Ising model on the compressed body-centred tetragonal lattice, with J₁, J₂, J₃, J₄ and h

The infinite compressed body-centred tetragonal lattice consists of the integer points (x, y, z) with all three coordinates even or all odd, with metric R² = 2x² + 2y² + z². Each site has a spin σ = ±1, and H = Σ J σᵢσⱼ − Σ h σᵢ, counting each pair once, with couplings labelled by symmetry class.

class | R² | example | pairs per site
1 | 4 | (0,0,0) to (0,0,2) | 1
2 | 5 | (0,0,0) to (1,1,1) | 4
3 | 8 | (0,0,0) to (2,0,0) | 2
4 | 12 | (0,0,0) to (2,0,2) | 4

Bound the ground-state energy per site, E₀, for (J₁, J₂, J₃, J₄, h) = (4, 1, −1, −1, 7), (20, 14, 18, 17, 169), (5, 4, 1, 1, 1), (6, 5, 3, 1, 50), (2, −1, 1, 1, 5) and (8, 3, 4, 3, 21).

With spatial averages M = ⟨σ⟩ and C = ⟨σᵢσⱼ⟩, the energy per site is E = J₁C₁ + 4J₂C₂ + 2J₃C₃ + 4J₄C₄ − hM. An inequality that holds in every state of a small cluster can be averaged over all the cluster's symmetry images. That makes it a linear constraint on these moments in any configuration, periodic or not. Below, a, b, c, … are the values on a cluster's sites, in order, and brackets give the classes of their pairs. Each step adds a constraint that the last optimum violates, and minimizes E again. The steps were picked from a wider search, with the final certificate known.

For (4, 1, −1, −1, 7), E = −7M + 4C₁ + 4C₂ − 2C₃ − 4C₄. Term by term, E ≥ −21 at the moments (M, C₁, C₂, C₃, C₄) = (1, −1, −1, 1, 1).
On the pair a (0,0,0), b (1,1,1) [in class 2], L₁ = ⟨(1−a)(1−b)⟩ = 1 − 2M + C₂ ≥ 0. It was −2 at the last optimum; now linear programming gives E ≥ −14 at (0, −1, −1, 1, 1).
On the right triangle a (0,0,0), b (2,0,0), c (0,0,2) [ac in class 1; ab in 3; bc in 4], ⟨(a−b+c)²⟩ = 3 + 2C₁ − 2C₃ − 2C₄ ≥ 1, as the sum is odd, so L₂ = 1 + C₁ − C₃ − C₄ ≥ 0. It was −2; now E ≥ −10 at (0, −1, −1, −1, 1).
On (0,0,0), (1,1,1), (0,0,2) [ac in 1; ab, bc in 2], (a+b+c)² ≥ 1 gives L₃ = 1 + C₁ + 2C₂ ≥ 0. It was −2; now E ≥ −19/2 at (1/2, −1, 0, −1, 1).
On (0,0,0), (2,0,0) [in class 3], L₄ = ⟨(1−a)(1−b)⟩ = 1 − 2M + C₃ ≥ 0. It was −1; now E ≥ −25/3 at (1/3, −1/3, −1/3, −1/3, 1).
On the tetrahedron a (0,0,0), b (2,0,0), c (1,−1,1), d (1,1,1) [ac, ad, bc, bd in 2; ab, cd in 3], ⟨(a+b+c+d−1)²⟩ = 5 − 8M + 8C₂ + 4C₃ ≥ 1, so L₅ = 1 − 2M + 2C₂ + C₃ ≥ 0. It was −2/3; now E ≥ −15/2 at (1/2, −1, 0, 0, 0).
The certificate is E + 15/2 = (3/2)L₁ + 4L₂ + (3/4)L₄ + (5/4)L₅, in which no term is negative. From above, a search of periodic cells suggests σ = −1 only where x + y + z ≡ 0 mod 4 (4-site cell). Per cell 2 of 4, 8 of 16, 4 of 8 and 0 of 16 pairs are antiparallel, and the moments are (1/2, 0, 0, 0, 1), so E₀ = −15/2.
Relative to the ordering energy (a uniformly random configuration’s energy minus this one’s), 15/2, the gap went 180%, 87%, 33%, 27%, 11%, 0, and dropping one constraint reopens it to 20% (L₁), 80% (L₂), 20% (L₄) or 11% (L₅). The simpler choice of σ = −1 only where x ≡ 0 mod 2 (2-site cell) has moments (0, 1, −1, 1, 1), so the certificate's nonzero term is L₄ = 2, and it lies (3/4)·2 = 3/2 above the lower bound.

For (20, 14, 18, 17, 169), E = −169M + 20C₁ + 56C₂ + 36C₃ + 68C₄. With L₁ to L₅, E ≥ −345/2 at (1/2, −1, 0, 0, −1).
On (0,0,0), (2,0,2) [in class 4], L₆ = ⟨(1−a)(1−b)⟩ = 1 − 2M + C₄ ≥ 0. It was −1; now E ≥ −124 at (0, −1, 0, −1, −1).
On the sites of L₂, (a+b+c)² ≥ 1 gives L₇ = 1 + C₁ + C₃ + C₄ ≥ 0. It was −2; now E ≥ −209/2 at (1/2, −1, 0, 0, 0).
On (0,0,0), (0,0,2) [in class 1], L₈ = ⟨(1−a)(1−b)⟩ = 1 − 2M + C₁ ≥ 0. It was −1; now E ≥ −401/4 at (1/4, −1/2, −1/4, 0, −1/2).
On the rhombus a (1,−1,−1), b (0,0,0), c (2,0,0), d (1,1,1) [ab, ac, bd, cd in 2; bc in 3; ad in 4], ⟨(a+b+c+d−1)²⟩ = 5 − 8M + 8C₂ + 2C₃ + 2C₄ ≥ 1, so L₉ = 2 − 4M + 4C₂ + C₃ + C₄ ≥ 0. It was −1/2; now E ≥ −293/3 at (1/3, −1/3, 0, −1/3, −1/3).
On the rectangle a (0,0,0), b (2,0,0), c (0,0,2), d (2,0,2) [ac, bd in 1; ab, cd in 3; ad, bc in 4], ⟨(a+b+c+d−1)²⟩ = 5 − 8M + 4C₁ + 4C₃ + 4C₄ ≥ 1, so L₁₀ = 1 − 2M + C₁ + C₃ + C₄ ≥ 0. It was −2/3; now E ≥ −169/2 at (1/2, 0, 0, 0, 0).
On a (0,0,0), b (2,0,0), c (1,1,1), d (0,0,2), e (2,0,2) [ad, be in 1; ac, bc, cd, ce in 2; ab, de in 3; ae, bd in 4], ⟨(a+b+c+d+e−2)²⟩ = 9 − 20M + 4C₁ + 8C₂ + 4C₃ + 4C₄ ≥ 1, so L₁₁ = 2 − 5M + C₁ + 2C₂ + C₃ + C₄ ≥ 0. It was −1/2; now E ≥ −253/3 at (1/3, 1/3, 0, −1/3, −1/3).
The certificate is E + 253/3 = (13/3)L₅ + (109/3)L₆ + (35/3)L₉ + (59/3)L₁₀ + (1/3)L₁₁. Take σ = −1 only where 3x + 3y + 2z ≡ 0, 4 mod 12 (6-site cell). Per cell 2 of 6, 12 of 24, 8 of 12 and 16 of 24 pairs are antiparallel, which matches the optimum, so E₀ = −253/3.
Relative to the ordering energy, 253/3, the gap went 105%, 47%, 24%, 19%, 16%, 0.20%, 0, and dropping one constraint reopens it to 48% (L₆), 14% (L₉), 9.3% (L₁₀) or 0.20% (L₁₁). Dropping just L₅ costs nothing. For general couplings the multipliers are (8J₃ + h − 4J₁ − 6J₂ − 8J₄)/3 on L₅, (2J₃ + 4J₄ + h − 4J₁ − 6J₂)/3 on L₆, (J₁ + 6J₂ − 2J₃ + 8J₄ − h)/3 on L₉, (J₁ + 4J₃ + 8J₄ − h)/3 on L₁₀ and (2J₁ − 4J₃ − 8J₄ + h)/3 on L₁₁. Varying J₂ alone, the proof holds for 49/6 ≤ J₂ ≤ 97/6.

For (5, 4, 1, 1, 1), E = −M + 5C₁ + 16C₂ + 2C₃ + 4C₄. With L₁ to L₁₁, E ≥ −16 at (−1, 1, −1, −1, −1).
On (0,0,0), (1,1,1), (2,0,2) [ab, bc in 2; ac in 4], (a+b+c)² ≥ 1 gives L₁₂ = 1 + 2C₂ + C₄ ≥ 0. It was −2; now E ≥ −19/2 at (−1/2, 0, −1/2, −1, 0).
On the sites of L₁₁, ⟨(a+b+c+d+e)²⟩ = 5 + 4C₁ + 8C₂ + 4C₃ + 4C₄ ≥ 1, so L₁₃ = 1 + C₁ + 2C₂ + C₃ + C₄ ≥ 0. It was −1; now E ≥ −8 at (0, 0, −1/2, 0, 0).
On a (0,0,0), b (2,0,0), c (1,−1,1), d (1,1,1), e (0,0,2) [ae in 1; ac, ad, bc, bd, ce, de in 2; ab, cd in 3; be in 4], ⟨(a+b+c+d+e)²⟩ = 5 + 2C₁ + 12C₂ + 4C₃ + 2C₄ ≥ 1, so L₁₄ = 2 + C₁ + 6C₂ + 2C₃ + C₄ ≥ 0. It was −1; now E ≥ −47/6 at (1/6, −1/3, −1/3, 1/3, −1/3).
On the octahedron a (0,0,0), b (2,0,0), c (1,−1,1), d (1,1,1), e (0,0,2), f (2,0,2) [ae, bf in 1; ac, ad, bc, bd, ce, cf, de, df in 2; ab, cd, ef in 3; af, be in 4], ⟨(a+b+c+d+e+f−1)²⟩ = 7 − 12M + 4C₁ + 16C₂ + 6C₃ + 4C₄ ≥ 1, so L₁₅ = 3 − 6M + 2C₁ + 8C₂ + 3C₃ + 2C₄ ≥ 0. It was −1; now E ≥ −23/3 at (0, −1/3, −1/3, 1/3, −1/3).
The certificate is E + 23/3 = (10/3)L₃ + (7/3)L₁₂ + (7/6)L₁₃ + (1/6)L₁₄ + (1/6)L₁₅. Take σ = −1 only where 3x + 3y + 2z ≡ 0, 2, 8 mod 12 (6-site cell). Per cell 4 of 6, 16 of 24, 4 of 12 and 16 of 24 pairs are antiparallel, which matches the optimum, so E₀ = −23/3.
Relative to the ordering energy, 23/3, the gap went 109%, 24%, 4.3%, 2.2%, 0, and dropping one constraint reopens it to 17% (L₃), 30% (L₁₂), 6.1% (L₁₃), 4.3% (L₁₄) or 2.2% (L₁₅). For general couplings the multipliers are (2J₁ + 2J₂ − 4J₃ − 4J₄)/3 on L₃, (2J₂ + 8J₄ − J₁ − 4J₃)/3 on L₁₂, (4J₁ − 8J₂ + 4J₃ + 16J₄ − h)/6 on L₁₃, (4J₂ + 4J₃ − 2J₁ − 8J₄ − h)/6 on L₁₄ and h/6 on L₁₅. Varying h alone, the proof holds for 0 ≤ h ≤ 2.

For (6, 5, 3, 1, 50), E = −50M + 6C₁ + 20C₂ + 6C₃ + 4C₄. With L₁ to L₁₅, E ≥ −23 at (1/2, 0, 0, 0, 1/2).
On the sites of L₁₄, ⟨(a+b+c+d+e−2)²⟩ = 9 − 20M + 2C₁ + 12C₂ + 4C₃ + 2C₄ ≥ 1, so L₁₆ = 4 − 10M + C₁ + 6C₂ + 2C₃ + C₄ ≥ 0. It was −1/2; now E ≥ −114/5 at (3/5, 1/5, 1/5, 1/5, 1/5).
On the sites of L₁₅, ⟨(a+b+c+d+e+f−3)²⟩ = 15 − 36M + 4C₁ + 16C₂ + 6C₃ + 4C₄ ≥ 1, so L₁₇ = 7 − 18M + 2C₁ + 8C₂ + 3C₃ + 2C₄ ≥ 0. It was −4/5; now E ≥ −64/3 at (2/3, 1/3, 1/3, 1/3, 1/3).
The certificate is E + 64/3 = (16/3)L₁ + (1/2)L₄ + (1/3)L₆ + (7/3)L₈ + (11/6)L₁₇. Take σ = −1 only where 3x + 3y + 2z ≡ 0 mod 12 (6-site cell). Per cell 2 of 6, 8 of 24, 4 of 12 and 8 of 24 pairs are antiparallel, which matches the optimum, so E₀ = −64/3.
Relative to the ordering energy, 64/3, the gap went 7.8%, 6.9%, 0, and dropping one constraint reopens it to 13% (L₁), 3.1% (L₄), 3.1% (L₆), 5.5% (L₈) or 6.9% (L₁₇). As C₄ = 1/3 − (4/3)L₁ − (1/2)L₄ + (2/3)L₆ − (1/3)L₈ + (1/6)L₁₇, any configuration within ε of E₀ has 1/3 − ε ≤ C₄ ≤ 1/3 + 2ε.

For (2, −1, 1, 1, 5), E = −5M + 2C₁ − 4C₂ + 2C₃ + 4C₄. With L₁ to L₁₇, E ≥ −8 at (0, −1, 1, 1, −1).
On the sites of L₃, (a−b+c)² ≥ 1 gives L₁₈ = 1 + C₁ − 2C₂ ≥ 0. It was −2, but (0, 1, 1, −1, −1) still reaches −8.
On the sites of L₁₂, (a−b+c)² ≥ 1 gives L₁₉ = 1 − 2C₂ + C₄ ≥ 0. It was −2; now E ≥ −9/2 at (1/2, 0, 1/2, 0, 0).
On the tetrahedron a (0,0,0), b (2,0,0), c (1,1,1), d (0,0,2) [ad in 1; ac, bc, cd in 2; ab in 3; bd in 4], ⟨(a+b−c+d−1)²⟩ = 5 − 4M + 2C₁ − 6C₂ + 2C₃ + 2C₄ ≥ 1, so L₂₀ = 2 − 2M + C₁ − 3C₂ + C₃ + C₄ ≥ 0. It was −1/2; now E ≥ −13/3 at (1/3, −1/3, 1/3, 1/3, −1/3).
On a (1,1,−1), b (0,0,0), c (2,0,0), d (1,−1,1), e (1,1,1), f (0,0,2), g (2,0,2), add these lines, whose means follow the arrows:
  −(b + c) − 2(a + f + g) → −8M
  2ae + bf + cg → 4C₁
  −(ab + ac) − 2(bd + be + cd + ce + df + dg + ef + eg) → −18C₂
  2(de + fg) → 4C₃
  3(bg + cf) + 2ad → 8C₄
Over 2⁷ states the least sum is −10, so L₂₁ = 5 − 4M + 2C₁ − 9C₂ + 2C₃ + 4C₄ ≥ 0. It was −2/3; now E ≥ −21/5 at (1/5, −3/5, 1/5, 3/5, −3/5).
The certificate is E + 21/5 = (1/2)L₆ + (8/5)L₁₀ + (11/10)L₁₉ + (1/5)L₂₁. Take σ = −1 only where 5x + 5y + 2z ≡ 0, 2, 4, 12 mod 20 (10-site cell). Per cell 6 of 10, 16 of 40, 8 of 20 and 32 of 40 pairs are antiparallel, and the moments are (1/5, −1/5, 1/5, 1/5, −3/5), so E₀ = −21/5.
Relative to the ordering energy, 21/5, the gap went 90%, 90%, 7.1%, 3.2%, 0, and dropping one constraint reopens it to 6.3% (L₆), 12% (L₁₀), 5.8% (L₁₉) or 3.2% (L₂₁). The simpler choice of σ = −1 only where z ≡ 0, 1 mod 4 (4-site cell) has moments (0, −1, 0, 1, −1), so the certificate's nonzero term is L₂₁ = 1, and it lies (1/5)·1 = 1/5 above the lower bound.

For (8, 3, 4, 3, 21), E = −21M + 8C₁ + 12C₂ + 8C₃ + 12C₄. With L₁ to L₂₁, E ≥ −27/2 at (1/6, −2/3, −1/6, 2/3, −2/3).
On a (1,1,−1), b (0,0,0), c (2,0,0), d (1,−1,1), e (1,1,1), f (0,0,2), g (2,0,2), k (1,1,3), add:
  −2(a + d + e + k) → −8M
  2(ae + ek) → 4C₁
  ab + ac + bd + be + cd + ce + df + dg + ef + eg + fk + gk → 12C₂
  2de → 2C₃
  2(ad + dk) + bg + cf → 6C₄
Over 2⁸ states the least sum is −8, so L₂₂ = 4 − 4M + 2C₁ + 6C₂ + C₃ + 3C₄ ≥ 0. It was −1/3; now E ≥ −93/7 at (1/7, −3/7, −1/7, 3/7, −5/7).
The certificate is E + 93/7 = (13/7)L₆ + (38/7)L₁₀ + (3/2)L₁₂ + (9/14)L₁₅ + (9/14)L₂₂. Take σ = −1 only at (0,0,−2), (0,0,0), (1,1,1), (1,3,1), (0,0,4), (0,2,4), with periods (2,2,0), (2,−2,0), (1,1,7) (14-site cell). Per cell 10 of 14, 32 of 56, 8 of 28 and 48 of 56 pairs are antiparallel, which matches the optimum, so E₀ = −93/7.
Relative to the ordering energy, 93/7, the gap went 1.6%, 0, and dropping one constraint reopens it to 3.5% (L₆), 9.9% (L₁₀), 3.9% (L₁₅) or 1.6% (L₂₂). Dropping just L₁₂ costs nothing. As C₂ = −1/7 − (1/14)L₆ − (2/7)L₁₀ + (1/14)L₁₅ + (1/14)L₂₂, any configuration within ε of E₀ has −1/7 − (1/19)ε ≤ C₂ ≤ −1/7 + (1/9)ε.

The searches whose results were kept took 1 s.